Five strictly correlated electrons in a harmonic wire

On a continuous line, ρ is the density of oscillator levels of unit length, occupied by 1 in n = 0, 2 in n = 1, 1 in n = 2 and 1 in n = 3. Pairs at distance d repel with w = exp(−d/5)/d. V is the least mean repulsion of any plan, a joint distribution of the five positions with density ρ.

Bounds on the repulsion are rounded outwards (lower ones down, upper ones up), but the terms of a sum to the nearest. Gaps come from the printed numbers.

Let N(x) be the mean number to the left of x. For falling, convex w, Seidl's plan is optimal (Colombo, De Pascale and Di Marino): draw t uniformly from (0, 1), and put the electrons where N(x) = t, t + 1, t + 2, t + 3 and t + 4. It keeps the count in every interval as steady as whole numbers allow. Here the electrons' territories meet at x = −1.34, −0.51, 0.51 and 1.34.

To bound its energy, cut t into K equal slices. Since w is convex, a pair's mean repulsion in a slice is at least w at its mean distance (Jensen), and at most the chord of w there, drawn across all distances that the positions' ranges allow (w at the least, if they are unbounded). For K = 5, with the chords from unrounded positions:
t | ranges of the positions | mean positions | repulsion ≥ | ≤
0 to 0.2 | −∞ to −2.24, −1.34 to −1.17, −0.51 to −0.33, 0.51 to 0.68, 1.34 to 1.53 | −2.545, −1.255, −0.423, 0.595, 1.436 | 0.599 + 0.308 + 0.170 + 0.113 + 1.018 + 0.373 + 0.217 + 0.801 + 0.371 + 1.005 ≥ 4.97 | 5.63
0.2 to 0.4 | −2.24 to −1.95, −1.17 to −1.00, −0.33 to −0.12, 0.68 to 0.84, 1.53 to 1.73 | −2.086, −1.081, −0.226, 0.756, 1.627 | 0.814 + 0.371 + 0.199 + 0.128 + 0.986 + 0.377 + 0.215 + 0.837 + 0.373 + 0.965 ≥ 5.26 | 5.50
0.4 to 0.6 | −1.95 to −1.73, −1.00 to −0.84, −0.12 to 0.12, 0.84 to 1.00, 1.73 to 1.95 | −1.835, −0.916, 0.000, 0.916, 1.835 | 0.905 + 0.378 + 0.210 + 0.131 + 0.909 + 0.378 + 0.210 + 0.909 + 0.378 + 0.905 ≥ 5.31 | 5.55
0.6 to 0.8 | −1.73 to −1.53, −0.84 to −0.68, 0.12 to 0.33, 1.00 to 1.17, 1.95 to 2.24 | −1.627, −0.756, 0.226, 1.081, 2.086 | 0.965 + 0.373 + 0.215 + 0.128 + 0.837 + 0.377 + 0.199 + 0.986 + 0.371 + 0.814 ≥ 5.26 | 5.50
0.8 to 1 | −1.53 to −1.34, −0.68 to −0.51, 0.33 to 0.51, 1.17 to 1.34, 2.24 to ∞ | −1.436, −0.595, 0.423, 1.255, 2.545 | 1.005 + 0.371 + 0.217 + 0.113 + 0.801 + 0.373 + 0.170 + 1.018 + 0.308 + 0.599 ≥ 4.97 | 5.63

Averaging over the slices, with the last upper bound standing for V in gap/V:
K | V ≥ | V ≤ | gap/V | time
1 | 5.09 | no bound | – | 0.04 s
2 | 5.13 | 7.88 | 53% | 0.04 s
5 | 5.154 | 5.562 | 7.9% | 0.08 s
20 | 5.166 | 5.201 | 0.68% | 0.3 s
100 | 5.16817 | 5.17091 | 0.053% | 2 s
500 | 5.16831 | 5.16862 | 0.0060% | 8 s

The dual certificate is the Kantorovich potential u, whose slope at x is the leftward force from the other electrons when one is at x. With u(−∞) = 0, uncertified and from unrounded positions:
x | ρ | N(x) | the others | u′ | u
−3 | 0.060 | 0.013 | −1.3, −0.5, 0.5, 1.4 | 0.60 | 0.91
−2.5 | 0.31 | 0.093 | −1.3, −0.4, 0.6, 1.4 | 1.00 | 1.30
−2 | 0.77 | 0.360 | −1.0, −0.2, 0.8, 1.7 | 1.50 | 1.93
−1.5 | 1.1 | 0.832 | −0.7, 0.4, 1.2, 2.3 | 1.82 | 2.77
−1 | 1.2 | 1.396 | −2.0, −0.1, 0.8, 1.7 | 0.60 | 3.40
−0.5 | 1.2 | 2.013 | −3.0, −1.3, 0.5, 1.4 | −0.36 | 3.47
0 | 0.85 | 2.500 | −1.8, −0.9, 0.9, 1.8 | 0.00 | 3.32
0.5 | 1.2 | 2.987 | −1.4, −0.5, 1.3, 3.0 | 0.36 | 3.47
1 | 1.2 | 3.604 | −1.7, −0.8, 0.1, 2.0 | −0.60 | 3.40
1.5 | 1.1 | 4.168 | −2.3, −1.2, −0.4, 0.7 | −1.82 | 2.77
2 | 0.77 | 4.640 | −1.7, −0.8, 0.2, 1.0 | −1.50 | 1.93
2.5 | 0.31 | 4.907 | −1.4, −0.6, 0.4, 1.3 | −1.00 | 1.30
3 | 0.060 | 4.987 | −1.4, −0.5, 0.5, 1.3 | −0.60 | 0.91